How much charge puts LiHe⁴⁺'s 3dδ level at −1.125?

An electron in ℝ³ has H = −½Δ − λ(3/r_A + 2/r_B) in atomic units, with A and B fixed 2 apart. 3dδ is the lowest level with axial angular momentum 2. We enclose the coupling λ at which its energy is −1.125.

Bounds are rounded outwards (lower ones down, upper ones up), and the denominator ⟨P·WP⟩ is rounded down. Gaps come from the printed bounds.

Put ξ = (r_A+r_B)/2, η = (r_B−r_A)/2 and ψ = (x+iy)²e^(−1.5ξ)P(ξ,η), with AB along z. Times 2r_Ar_B, the equation becomes LP = λWP, with W = 10ξ + 2η ≥ 8 and
LP = −(ξ²−1)(P_ξξ − 3P_ξ) − 6ξ(P_ξ − 1.5P) − (1−η²)(P_ηη − 2.25P) + 6ηP_η.
L is symmetric for the weight [(ξ²−1)(1−η²)]²e^(−3ξ), under which ξ and η are independent, with ⟨ξ⟩ = 47/21, ⟨ξ²⟩ = 115/21, ⟨ξ³⟩ = 925/63, ⟨ξ⁴⟩ = 8153/189, ⟨η²⟩ = 1/7, ⟨η⁴⟩ = 1/21, ⟨η⁶⟩ = 5/231 and ⟨η⁸⟩ = 5/429.

λ is the lowest eigenvalue of this problem, and Temple's bound needs a floor ρ under the second. The values of 1/λ are the eigenvalues of the attraction relative to −½Δ + 1.125. For one charge Z they are (2/3)Z times 1/3 (once), 1/4, 1/5, …, from hydrogen's levels at m = 2. By Weyl's inequality, the sum's second is at most A's second plus B's first. So 1/λ₂ ≤ (2)(1/4) + (4/3)(1/3), and ρ = 18/17 will do. Adding the two top ones already gives λ ≥ 9/10.

L acts as
L(1) = 2.25 + 9ξ − 2.25η²,
L(η) = 8.25η + 9ξη − 2.25η³,
L(ξ) = −3 − 3.75ξ + 12ξ² − 2.25ξη²,
L(η²) = −2 + 16.25η² + 9ξη² − 2.25η⁴,
so P = 9 + ξ + 4η + 2η² has LP = 13.25 + 77.25ξ + 33η + 12ξ² + 36ξη + 12.25η² + 15.75ξη² − 9η³ − 4.5η⁴ and WP = 90ξ + 18η + 10ξ² + 42ξη + 8η² + 20ξη² + 4η³.
Then ⟨P·LP⟩/⟨P·WP⟩ ≈ 3109.968/3174.421, the mean, is between 0.97969 and 0.9797, so λ ≤ 0.9797. The residual f = LP − 0.98WP is
13.25 − 10.95ξ + 15.36η + 2.2ξ² − 5.16ξη + 4.41η² − 3.85ξη² − 12.92η³ − 4.5η⁴.
Averaged over η, f² is about 205.299 − 331.017ξ + 196.586ξ² − 50.6000ξ³ + 4.84000ξ⁴, and its exact coefficients give ⟨f²⟩ ≤ 6.85. The variance is at most ⟨f²/W⟩/⟨P·WP⟩, and W ≥ 8 puts that under 6.85/(8×3174.421) ≤ 0.000270. Temple's bound, mean − variance/(ρ − mean), is λ ≥ 0.97969 − 0.000270/(18/17 − 0.9797) ≥ 0.9762.

Goerisch's device recovers what W ≥ 8 wastes: for any polynomial w, ⟨f²/W⟩ ≤ 2⟨fw⟩ − ⟨Ww²⟩ + ⟨(f−Ww)²⟩/8. From 0.857 at w = 0, the best w of degrees (0,1) in ξ and η gives 0.801 (λ ≥ 0.97650), (1,2) gives 0.519 (λ ≥ 0.97762), (1,4) gives 0.450 (λ ≥ 0.97789), (2,6) gives 0.301 (λ ≥ 0.97849) and (4,8) gives 0.269 (λ ≥ 0.97861).

At w = 0, dropping any term but the 9 from 9 + ξ + 4η + 2η² leaves [0.939, 0.985] without 4η, [0.957, 0.982] without ξ and [0.961, 0.981] without 2η².

Lehmann's method maximizes Temple's bound over all P of given degrees in ξ and η, still with ρ = 18/17. The small w has the same degrees as P, and the large w, which the gap refers to, one more in ξ and two more in η. Each row raises whichever degree turns out to help more.
degrees | λ ≥ (small w) | λ ≥ (large w) | λ ≤ | gap/λ | time
(0,0) | 0.910 | 0.954 | 0.987 | 3.4% | 1 ms
(0,1) | 0.946 | 0.966 | 0.982 | 1.6% | 2 ms
(1,1) | 0.9653 | 0.9741 | 0.9804 | 0.64% | 4 ms
(1,2) | 0.97804 | 0.97888 | 0.97963 | 0.077% | 7 ms
(2,2) | 0.97891 | 0.97930 | 0.97959 | 0.030% | 20 ms
(2,3) | 0.979419 | 0.979493 | 0.979566 | 0.0075% | 20 ms
(3,3) | 0.979515 | 0.979541 | 0.979563 | 0.0022% | 40 ms
(3,4) | 0.9795443 | 0.9795525 | 0.9795620 | 0.00097% | 60 ms
(4,4) | 0.9795581 | 0.9795598 | 0.9795617 | 0.00019% | 0.1 s

By scaling, charges 3 and 2 at the distance 2λ have the energy (−1.125)/λ². By the virial theorem, distance times energy falls as they part, so LiHe⁴⁺ at 2 has 3dδ below (−1.125)/0.979562 ≤ −1.148.